Density-matrix bounds for HNNH and H₂NO at infinite separation

A is cis-diazene (HNNH). The model geometry is planar C2v, with these bond lengths in Å: N1–N2 1.23; N1–H1, N2–H2 1.04. Angle: H1–N1–N2 113°. Dihedral: H1–N1–N2–H2 0°. H_A is its Coulomb Hamiltonian in the natural orbitals of a ¹A₁ CASSCF(6,6)/cc-pVDZ solution (C2v labels), with 5 inner orbitals (3 a₁, 2 b₂) kept full. It is counted from the determinant with occupations |222000⟩, at −109.9960 hartree.
1 (a₁): mixed; N 2p 60%, H 1s 33%
2 (b₂): mixed; N 2p 51%, H 1s 44%
3 (b₁): π(N1–N2); N 2p 99%
4 (a₂): π*(N1–N2); N 2p 100%
5 (a₁): σ*(N–H); H 1s 58%, N 2p 22%
6 (b₂): σ*(N–H); H 1s 54%, N 2p 36%

B is the aminoxyl radical (H₂NO). The model geometry is Cs, with these bond lengths in Å: N–O 1.26; each N–H 1.02. Angles: H1–N–H2 118°, H1–N–O 120°. H_B is its Coulomb Hamiltonian in the natural orbitals of a ²A′ CASSCF(3,3)/cc-pVDZ solution (Cs labels), with 7 inner orbitals (5 a′, 2 a″) kept full. It is counted from the determinant with occupations |210⟩, at −130.3975 hartree.
7 (a′): σ(N–O); O 2p 54%, N 2p 35%
8 (a′): π*(N–O); O 2p 73%, N 2p 26%
9 (a′): σ*(N–O); O 2p 35%, N 2p 33%

E is the lowest energy, in millihartree (mEh), of H = H_A + H_B with 9 electrons, in any spin and shared in any way between these fixed orbitals. This finite model is defined by its integrals in double precision, and its lower bounds say nothing about the continuum. Does a lower bound for the whole equal the sum of those for the parts?

Energy bounds are rounded outwards (lower ones down, upper ones up). The gaps and percentages that follow come from the printed numbers.

⟨H⟩ is linear in the one- and two-electron density matrices (the moments), so its minimum under conditions that every state obeys is a lower bound, here certified in interval arithmetic. The minimizing moments are called the optimum. With annihilators a, occupations n = a†a and their total N, ⟨Y†Y⟩ ≥ 0 for any linear combination Y of monomials aa (D), a†a† (Q) or a†a (G). For aaa (T1) or a†aa (T2), the three-electron terms cancel in ⟨Y†Y + YY†⟩ ≥ 0. T2′ is ⟨Y†Y + CC†⟩ ≥ 0, where C is of type a†aa and Y adds single annihilators to it.

With 6 electrons, A's lowest singlet has the leading weights |222000⟩ 0.928, |220200⟩ 0.045, |112011⟩ 0.010, |202002⟩ 0.0034. With 3 electrons, B's lowest doublet has the leading weights |210⟩ 0.990, |012⟩ 0.0092, |111⟩ 0.00034. H conserves N_A, the number of electrons on A, so each part can be bounded alone at each charge, by DQG from below and full CI from above.
N_A | charges | spins of the trial states | E_A in | E_B in | sum in
4 | HNNH²⁺ + H₂NO²⁻ | 0, 1/2 | [1420.4, 1421.6] | [1619.0, 1619.1] | [3039.4, 3040.7]
5 | HNNH⁺ + H₂NO⁻ | 1/2, 0 | [432.8, 441.0] | [166.2, 166.3] | [599.0, 607.3]
6 | HNNH + H₂NO | 0, 1/2 | [−95.736, −90.522] | [−22.564, −22.114] | [−118.300, −112.636]
7 | HNNH⁻ + H₂NO⁺ | 1/2, 0 | [125.1, 131.2] | [401.0, 401.1] | [526.1, 532.3]
8 | HNNH²⁻ + H₂NO²⁺ | 0, 1/2 | [848.4, 848.8] | [1893.4, 1893.5] | [2741.8, 2742.3]
By the same method, the other splits lie above 6507. So −118.300 ≤ E ≤ −112.636, and this model's lowest split is HNNH + H₂NO. T1 and T2′ on each part raise the lower bound to −112.786. The trial energy of HNNH⁻ + H₂NO⁺ is 644.936 mEh higher. This transfer energy is not the real species', since the orbitals were optimized for HNNH + H₂NO, and favour those charges. The correlation energy, −E, is thus 112.636 mEh.

Now bound all 9 orbitals together, with spin-averaged moments and only ⟨X(N − 9)⟩ = 0 for X = 1 or a†a. The integer cuts are ⟨(N_A − j)(N_A − j − 1)⟩ ≥ 0 for whole j, which hold since no integer lies between j and j + 1. Gaps are to the numerically exact trial energy, −112.636. The last four columns are rounded, uncertified moments of each optimum.
conditions | E ≥ | gap over correlation energy | seconds | ⟨N_A⟩ | its variance | ⟨H_A⟩ | ⟨H_B⟩
DQ | −2343 | 1980% | 0.09 | 6.000 | −6.000 | −1467.3 | −875.4
DQ, and variance ≥ 0 | −507 | 350% | 0.1 | 6.000 | 0.000 | −441.2 | −64.9
DQG | −118.38 | 5.1% | 0.2 | 6.000 | 0.000 | −95.8 | −22.6
DQG+T1 | −113.719 | 0.96% | 0.5 | 6.000 | 0.000 | −91.6 | −22.1
DQG, plus T1 and T2′ on each part | −112.812 | 0.16% | 0.7 | 6.000 | 0.000 | −90.7 | −22.1
DQG+T1+T2′ | −112.786 | 0.13% | 2.2 | 6.000 | 0.000 | −90.7 | −22.1
DQG and integer cuts | −118.38 | 5.1% | 0.2 | 6.000 | 0.000 | −95.8 | −22.6
DQG+T1+T2′ and integer cuts | −112.786 | 0.13% | 2.5 | 6.000 | 0.000 | −90.7 | −22.1

DQ allows a negative variance, which G forbids with Y = N_A − 6.000. Variance ≥ 0 alone brings 83% of G's gain. DQG on the whole is 0.08 mEh (0.071% of the correlation energy) below DQG on the parts. Its occupations are 1.98, 1.97, 1.90, 0.10, 0.03, 0.03, 1.98, 1.00, 0.02, against 1.98, 1.97, 1.90, 0.10, 0.02, 0.02, 1.98, 1.00, 0.02 in Ψ, the product of the two trial states, each averaged over its spin.

The DQG optimum violates T1 within one part, for example on orbitals 7 [B: σ(N–O)], 8 [B: π*(N–O)] and 9 [B: σ*(N–O)]. For Y = a₉↑a₈↓a₇↑ (braces are anticommutators), {Y†, Y} = n₇↑n₈↓n₉↑ + (1−n₇↑)(1−n₈↓)(1−n₉↑) = 1 − n₇↑ − n₈↓ − n₉↑ + n₇↑n₈↓ + n₇↑n₉↑ + n₈↓n₉↑ has the rounded mean 0.000 in Ψ, but −0.003 in that optimum. Adding this inequality gives E ≥ −118.15, closing 4.0% of the gap.

The DQG optimum violates T2 within one part, for example on orbitals 7 [B: σ(N–O)] and 8 [B: π*(N–O)]. For Y = a†₇↓a₈↓a₇↑, {Y†, Y} = n₇↑(1−n₇↓)n₈↓ + (1−n₇↑)n₇↓(1−n₈↓) = n₇↓ − n₇↑n₇↓ + n₇↑n₈↓ − n₇↓n₈↓ has the rounded mean 0.000 in Ψ, but −0.003 in that optimum. Adding this inequality gives E ≥ −118.28, closing 1.7% of the gap. Some tries that closed less are left out.